Diffusion coefficient of a generalized exclusion process with up to 3 particles a site

Each site of an infinite chain holds 0 to 3 particles. Strings of adjacent sites change at these rates:
10 ⇌ 01: 1 both ways
11 ⇌ 02: 2 forward, 4 back
12 ⇌ 03: 2 forward, 1 back
20 ⇌ 11: 4 forward, 2 back
21 ⇌ 12: 3 both ways
22 ⇌ 13: 8 forward, 2 back
30 ⇌ 21: 1 forward, 2 back
31 ⇌ 22: 2 forward, 8 back
32 ⇌ 23: 3 both ways
In equilibrium the sites are independent, and 0, 1, 2, 3 have probabilities 2/7, 2/7, 1/7, 2/7. Particles are conserved, so there is no gap: if nothing else is conserved, hydrodynamics predicts that a wave of small wave number k relaxes at the rate Dk². Bound the Green–Kubo coefficient D.

Bounds are rounded outwards (lower ones down, upper ones up). Percentages come from the printed bounds, and the one after “at least” is rounded down.

The density is 10/7, and the particle number's variance per site is χ = 68/49. By the Varadhan–Spohn formula, Dχ is the infimum of ΣPc(d + δG)². The sum is over the forward moves, of probability P, rate c and particle displacement d, and δG is the change in any weighted count G of local patterns. G = 0 gives Dχ ≤ (4/49) + (4/49)(2) + (2/49)(2) + (2/49)(4) + (2/49)(3) + (1/49)(8) + (4/49) + (4/49)(2) + (2/49)(3) = 8/7, so D ≤ 14/17.

Upper bounds. Let N count a pattern, with * for any site. Scaling one count optimally removes b²/A, where b = ΣPc·d·δG and A = ΣPc·δG². For G = N(23) − N(32), the flux Pc splits by (d, δG) as (1, −1): 408/2401, (1, 0): 1600/2401, (1, 1): 88/343, (1, 2): 120/2401. The distinct gains from a pattern of up to 2 sites that contains no 0, alone or less its mirror image:
G | b | A | D ≤
N(13) | 8/343 | 1208/2401 | 0.8228
N(23) | 32/343 | 720/2401 | 0.8027
N(13) − N(31) | 16/343 | 1520/2401 | 0.8211
N(23) − N(32) | 64/343 | 1504/2401 | 0.7835
Together, N(23) − N(32), N(13) − N(31) and N(12) − N(21) have A = [[1504,−992,912], [−992,1520,−992], [912,−992,1784]]/2401 and b = (64/343, 16/343, 0). The weights −A⁻¹b = (−0.634, −0.433, 0.0833) remove b·A⁻¹b, and give D ≤ 0.7238.

Lower bounds. Take other reversible rates a, of either sign, on the same moves, such that forward minus backward rates in a window equal h(window less its last site) − h(window less its first). Then ΣPa·δG = 0 for every G, and Cauchy–Schwarz gives Dχ ≥ (ΣPad)²/Σ(Pa²/c).
With each rule padded to 2 sites, take a = 1 for 10→01, 2 for 11→02, 8 for 12→03, 4 for 20→11, 11 for 21→12, 12 for 22→13, 4 for 30→21, 3 for 31→22, and otherwise 0. Then h = [1] + 4[2] + 4[3], where brackets test a pattern. So Dχ ≥ (2)²/(794/147), and D ≥ 0.5336.

Optimizing over all patterns, or all such rates, within a window:
sites | independent choices of a | D ≥ | D ≤ | seconds
2 | 3 | 0.5341 | 0.7238 | <0.01
3 | 3 | 0.5341 | 0.7128 | 0.07
4 | 24 | 0.6791 | 0.7109 | 1
5 | 78 | 0.6859 | – | 1

So 0.6859 ≤ D ≤ 0.7109, a width of 3.5% of the upper bound. The uncorrelated estimate G = 0 is too high by at least 15%. With the same rates at other densities (a on 4 sites, G on 3):
density | bound from G = 0 | D ≥ | D ≤
186/1631 | 1.111 | 1.105 | 1.106
30/77 | 1.005 | 0.9600 | 0.9652
186/71 | 1.137 | 1.065 | 1.079
4554/1559 | 1.873 | 1.860 | 1.863